Weighted Anderson clusters for the spin-(1, ½, ½, 1) Heisenberg orthogonal-dimer chain

Each cell n ∈ ℤ has spins aₙ, bₙ, cₙ and dₙ of lengths 1, ½, ½ and 1 (ħ = 1), and

H = Σₙ [aₙ·bₙ + aₙ·cₙ + bₙ·dₙ + cₙ·dₙ + bₙ·cₙ + dₙ·aₙ₊₁].

Bound the ground-state energy per cell, e, by sharing each coupling among its copies in a finite cluster, equally and then optimally.

Gaps come from the printed, rounded bounds.

If the translates of K add up to H, then e is at least K's lowest level. All bounds are verified and rounded outwards. On the consecutive sites a₁, b₁, c₁, d₁, a₂ (written a₁…a₂), equal shares give

K = a₁·b₁ + a₁·c₁ + b₁·d₁ + c₁·d₁ + b₁·c₁ + d₁·a₂.

For total spin 0, with a₁ + b₁ and a₁ + b₁ + c₁ of lengths (½, 0), (½, 1), (3/2, 1) or (3/2, 2), the matrix is [[−15/4, 2√2/3, 2/3, 0], [2√2/3, −25/12, −√2/6, √10/6], [2/3, −√2/6, −23/12, √5/6], [0, √10/6, √5/6, 3/4]]. The sectors of K begin at −(7 + 4√7)/4 ≈ −4.396 for total spin 0 (4 multiplets), −3.887 for 1 (9), −2.541 for 2 (8), −0.164 for 3 (4) and 3.25 for 4 (1). So e ≥ −4.396.

On a₁…b₂, equal shares give

K = (1/2) (a₁·b₁ + a₂·b₂) + a₁·c₁ + b₁·d₁ + c₁·d₁ + b₁·c₁ + d₁·a₂.

The sectors of K begin at −4.241 for total spin ½ (13 multiplets), −3.606 for 3/2 (17), −2.354 for 5/2 (12), −0.085 for 7/2 (5) and 3.25 for 9/2 (1). So e ≥ −4.241.

The lowest multiplet has ⟨a₁·b₁⟩ = −0.63 and ⟨a₂·b₂⟩ = −0.84. To first order, moving part of a positive coupling to a copy with a higher mean raises the level. Optimizing and rounding gives

K = 0.6 a₁·b₁ + 0.4 a₂·b₂ + a₁·c₁ + b₁·d₁ + c₁·d₁ + b₁·c₁ + d₁·a₂.

The sectors of K begin at −4.2281 for total spin ½, −3.620 for 3/2, −2.363 for 5/2, −0.089 for 7/2 and 3.25 for 9/2. So e ≥ −4.229. This cluster's −4.228 in the table below uses the shares before rounding.

Matrix-product states of bond dimension χ give e ≤ −3.622 (χ = 2), −3.869 (χ = 4), −3.949 (χ = 8) and −3.954 (χ = 16 to 48). For 10 of the 22 clusters tried, picked by their results, the table has the lower bound with equal shares, that level's total spin, and the bound with optimized shares. A gap is the distance to −3.954 as a fraction of |e| ≈ 3.954.

cluster | spins | states | equal shares | total spin | gap | optimized | gap | time
a₁…a₂ | 5 | 108 | −4.396 | 0 | 11% | −4.396 | 11% | 0.01 s
b₁…c₂ | 6 | 144 | −4.396 | 0 | 11% | −4.396 | 11% | 0.02 s
a₁…b₂ | 6 | 216 | −4.241 | ½ | 7.3% | −4.228 | 6.9% | 0.02 s
c₁…d₂ | 6 | 216 | −4.241 | ½ | 7.3% | −4.228 | 6.9% | 0.02 s
d₁…a₃ | 6 | 324 | −4.060 | 1 | 2.7% | −4.060 | 2.7% | 0.02 s
a₁…c₂ | 7 | 432 | −4.060 | 1 | 2.7% | −4.060 | 2.7% | 0.01 s
a₁…d₂ | 8 | 1296 | −4.251 | 0 | 7.5% | −4.060 | 2.7% | 0.1 s
a₁…a₃ | 9 | 3888 | −4.068 | 1 | 2.9% | −4.004 | 1.3% | 0.1 s
d₁…a₄ | 10 | 11664 | −4.061 | 0 | 2.7% | −4.003 | 1.2% | 1 s
a₁…c₃ | 11 | 15552 | −4.061 | 0 | 2.7% | −4.003 | 1.2% | 2 s

So −4.003 ≤ e ≤ −3.954. The lower bound comes from the row d₁…a₄, by a separate certificate that is not printed. The cluster b₁…c₂, which cuts a₁·b₁, a₁·c₁ on the left and b₂·d₂, c₂·d₂ on the right, leaves an optimized gap of 0.442, which is 4.2 times the 0.106 of d₁…a₃, which cuts b₁·d₁, c₁·d₁ on the left and a₃·b₃, a₃·c₃ on the right.

On d₁…a₄, the rounded shares below, listed from left to right, prove e ≥ −4.004. This cluster's −4.003 in the table above uses the shares before rounding. At the optimum, some state of the lowest level gives all copies of a term one mean. The means are uncertified.

term | copies' means at equal shares | new shares | common mean at the optimum | trial state
aₙ·bₙ | −0.67, −0.76 | 0.37, 0.63 | −0.706 | −0.701
aₙ·cₙ | −0.67, −0.76 | 0.37, 0.63 | −0.706 | −0.701
bₙ·dₙ | −0.76, −0.67 | 0.63, 0.37 | −0.706 | −0.701
cₙ·dₙ | −0.76, −0.67 | 0.63, 0.37 | −0.706 | −0.701
bₙ·cₙ | 0.25, 0.25 | 0.5, 0.5 | 0.250 | 0.250
dₙ·aₙ₊₁ | −1.59, −1.19, −1.59 | 0.11, 0.78, 0.11 | −1.427 | −1.401

Periodic rings have the uncertified energies per cell −4.0587 for 2 cells (below [−4.003, −3.954]) and −3.9100 for 3 (above).

With coupling J on dₙ·aₙ₊₁, the cluster a₁…b₂ has these rounded best shares. The upper bounds use χ ≤ 16.

J | equal-share bound | shares of aₙ·bₙ | e ≥ | e ≤
0.25 | −3.194 | 0.875, 0.125 | −3.092 | −2.990
0.5 | −3.515 | 0.75, 0.25 | −3.457 | −3.286
1.5 | −5.044 | 0.5, 0.5 | −5.044 | −4.680
2 | −5.900 | 0.4, 0.6 | −5.894 | −5.450